Spin conditions in density-matrix bounds: carbonyl fluoride (COF₂) with C–F1 at 2.2 Å, (8e, 7o)

The model geometry is planar C2v, with these bond lengths in Å: each C–F 1.32; C–O 1.16. Angle: F1–C–F2 107°. From there C–F1 is set to 2.2 Å, the pieces moving rigidly. H is the Coulomb Hamiltonian of 8 electrons in the 7 natural orbitals of a CASSCF/STO-3G solution, averaged equally over ³A′ and ¹A′, with 12 inner orbitals (11 a′, 1 a″) kept full. This finite model is defined by its integrals in double precision, and its lower bounds say nothing about the continuum.

Orbitals (Cs labels; main atomic weights):
1 (a″): F2 2pπ
2 (a′): σ(C–F2); F2 2p 64%, C 2p 20%
3 (a″): π(C–O); O 2p 63%, C 2p 33%
4 (a′): σ(C–F1); F1 2p 54%, C 2p 20%
5 (a′): σ*(C–F1); F1 2p 45%, C 2p 24%, C 2s 17%
6 (a″): π*(C–O); C 2p 58%, O 2p 37%
7 (a′): σ*(C–F2); C 2p 50%, F2 2p 25%

The determinant Φ with occupations |2221100⟩ and unpaired spins up lies at −307.1697 hartree. E is H's lowest triplet eigenvalue, in millihartree (mEh) from there, and −E will be called the correlation energy. How much does each way of imposing the spin tighten the lower bound, and can the bounds order the triplet and the singlet of this H?

Energy bounds are rounded outwards (lower ones down, upper ones up). The gaps and percentages that follow come from the printed numbers.

⟨H⟩ is linear in the one- and two-electron density matrices (the moments), so its minimum under conditions that every state obeys is a lower bound, here certified in interval arithmetic. The minimizing moments are called the optimum. With annihilators a, occupations n = a†a and their total N, ⟨B†B⟩ ≥ 0 for any linear combination B of monomials aa (D), a†a† (Q) or a†a (G). For aaa (T1) or a†aa (T2), the three-electron terms cancel in ⟨B†B + BB†⟩ ≥ 0. T2′ is ⟨B†B + CC†⟩ ≥ 0, where C is of type a†aa and B adds single annihilators to it.

Full CI (288 ³A′ functions) gives a state Ψ with the leading weights |2221100⟩ 0.936, |2201120⟩ 0.037, |2021102⟩ 0.0050, |1121111⟩ 0.0046, |2211110⟩ 0.0029, |2212010⟩ 0.0012 and occupations 1.989, 1.974, 1.918, 1.001, 0.999, 0.093, 0.026. Ψ proves E ≤ −75.127 and is numerically exact, so a lower bound's gap to that is its own slack. The lowest singlet (¹A′, led by |2222000⟩ 0.710, |2220200⟩ 0.227) is at most −114.968, the lowest quintet (⁵A′, led by |2211110⟩ 0.923, |1221110⟩ 0.045) is at most 154.1 and the lowest septet (⁷A″, led by |1211111⟩ 0.962, |1111112⟩ 0.019) is at most 713.9.

With only ⟨X(N − 8)⟩ = 0, for X = 1 or a†a, every spin is admitted, so the singlet caps the bound at −114.968. ⟨X(S_z − 1)⟩ = 0 admits every S ≥ 1. ⟨S²⟩ = 2 on spin-averaged moments admits mixtures, such as 2/3 singlet and 1/3 quintet (2/3×0 + 1/3×6 = 2). Those trial states give 2/3×(−114.968) + 1/3×154.1 ≈ −25.3, which is above E, so this mixture does no harm. One can also fix ⟨S²⟩ together with any S_z of the triplet. In the top component, S_z = 1, which is Ψ's and has 5 ↑ and 3 ↓ electrons, ⟨S₋S₊⟩ = 2 − 1×2 = 0, so ⟨XS₊⟩ = 0 as well.

Lower bounds on E, with gaps over the correlation energy (– was not run):
imposed | moments | DQG | DQG+T1 | DQG+T1+T2′ | seconds | ⟨S²⟩ at DQG
no spin | 353 | −126.8 (69%) | −120.1 (60%) | −115.5 (54%) | 0.3/0.6/3.5 | 0.02
S², averaged | 353 | −90.36 (20%) | −80.53 (7.2%) | −76.021 (1.2%) | 0.3/0.6/3.1 | 2.00
S_z = 1 alone | 903 | −80.07 (6.6%) | −76.548 (1.9%) | – | 1.2/2.7 | 2.01
S², S_z = 0 | 903 | −90.17 (20%) | −80.21 (6.8%) | – | 1.2/2.1 | 2.00
S², S_z = 1, S₊ | 903 | −79.93 (6.4%) | −76.488 (1.8%) | −75.199 (0.096%) | 1.3/2.5/18 | 2.00

The top component closes 68% of the averaged DQG gap.

Even in the top component, the DQG optimum violates T1, for example on orbitals 1 [F2 2pπ], 3 [π(C–O)] and 6 [π*(C–O)]. Take B₁ = a₃↓a₃↑a₁↓ and B₂ = a₆↓a₆↑a₁↓ (braces are anticommutators).
rounded mean of | Ψ | DQG
{B₁†, B₁} = n₁↓n₃↑n₃↓ + (1−n₁↓)(1−n₃↑)(1−n₃↓) = 1 − n₁↓ − n₃↑ − n₃↓ + n₁↓n₃↑ + n₁↓n₃↓ + n₃↑n₃↓ | 0.950 | 0.954
{B₂†, B₂} = n₁↓n₆↑n₆↓ + (1−n₁↓)(1−n₆↑)(1−n₆↓) | 0.038 | 0.034
{B₁†, B₂} = [n₁↓ + (1−n₁↓)]a†₃↑a†₃↓a₆↓a₆↑ = a†₃↑a†₃↓a₆↓a₆↑ | −0.187 | −0.188
In the last column the cross term's size exceeds the Cauchy–Schwarz limit √(0.954×0.034) = 0.180. For B = B₁ + 5B₂, ⟨B†B + BB†⟩ = 0.954 + 25×0.034 − 10×0.188 = −0.076, against 0.030 in Ψ. Alone, this 2×2 block gives E ≥ −79.85, closing 1.7% of the gap.

There too, the DQG optimum violates T2, for example on orbitals 3 [π(C–O)], 4 [σ(C–F1)] and 6 [π*(C–O)]. Take B₁ = a†₄↓a₃↓a₃↑ and B₂ = a†₄↓a₆↓a₆↑.
rounded mean of | Ψ | DQG
{B₁†, B₁} = n₃↑n₃↓(1−n₄↓) + (1−n₃↑)(1−n₃↓)n₄↓ = n₄↓ + n₃↑n₃↓ − n₃↑n₄↓ − n₃↓n₄↓ | 0.9529 | 0.9549
{B₂†, B₂} = (1−n₄↓)n₆↑n₆↓ + n₄↓(1−n₆↑)(1−n₆↓) | 0.0401 | 0.0347
{B₁†, B₂} = [(1−n₄↓) + n₄↓]a†₃↑a†₃↓a₆↓a₆↑ = a†₃↑a†₃↓a₆↓a₆↑ | −0.1868 | −0.1884
In the last column the cross term's size exceeds the Cauchy–Schwarz limit √(0.9549×0.0347) = 0.1820. For B = B₁ + 5B₂, ⟨B†B + BB†⟩ = 0.9549 + 25×0.0347 − 10×0.1884 = −0.0616, against 0.0874 in Ψ. Alone, this 2×2 block gives E ≥ −79.90, closing 0.6% of the gap.

With averaged moments, the DQG optimum violates T1, for example on orbitals 3 [π(C–O)], 4 [σ(C–F1)] and 6 [π*(C–O)]. For B = a₆↑a₄↓a₃↑, {B†, B} = n₃↑n₄↓n₆↑ + (1−n₃↑)(1−n₄↓)(1−n₆↑) = 1 − n₃↑ − n₄↓ − n₆↑ + n₃↑n₄↓ + n₃↑n₆↑ + n₄↓n₆↑ has the mean 0.005 in the averaged Ψ, but −0.011 in that optimum.

The singlet is bounded with averaged moments and ⟨S²⟩ = 0. With the top component's bounds and the two trial energies, that encloses its height above the triplet.
conditions | singlet ≥ | at least | at most
DQG | −126.60 | −126.60 − (−75.127) = −51.473 | −114.968 − (−79.93) = −35.038
DQG+T1 | −119.47 | −119.47 − (−75.127) = −44.343 | −114.968 − (−76.488) = −38.480
DQG+T1+T2′ | −115.437 | −115.437 − (−75.127) = −40.310 | −114.968 − (−75.199) = −39.769
DQG proves that the singlet is the lower of the two in these orbitals, and the last rung pins the splitting to a width of 0.541, or 1.4% of the trial energies' difference.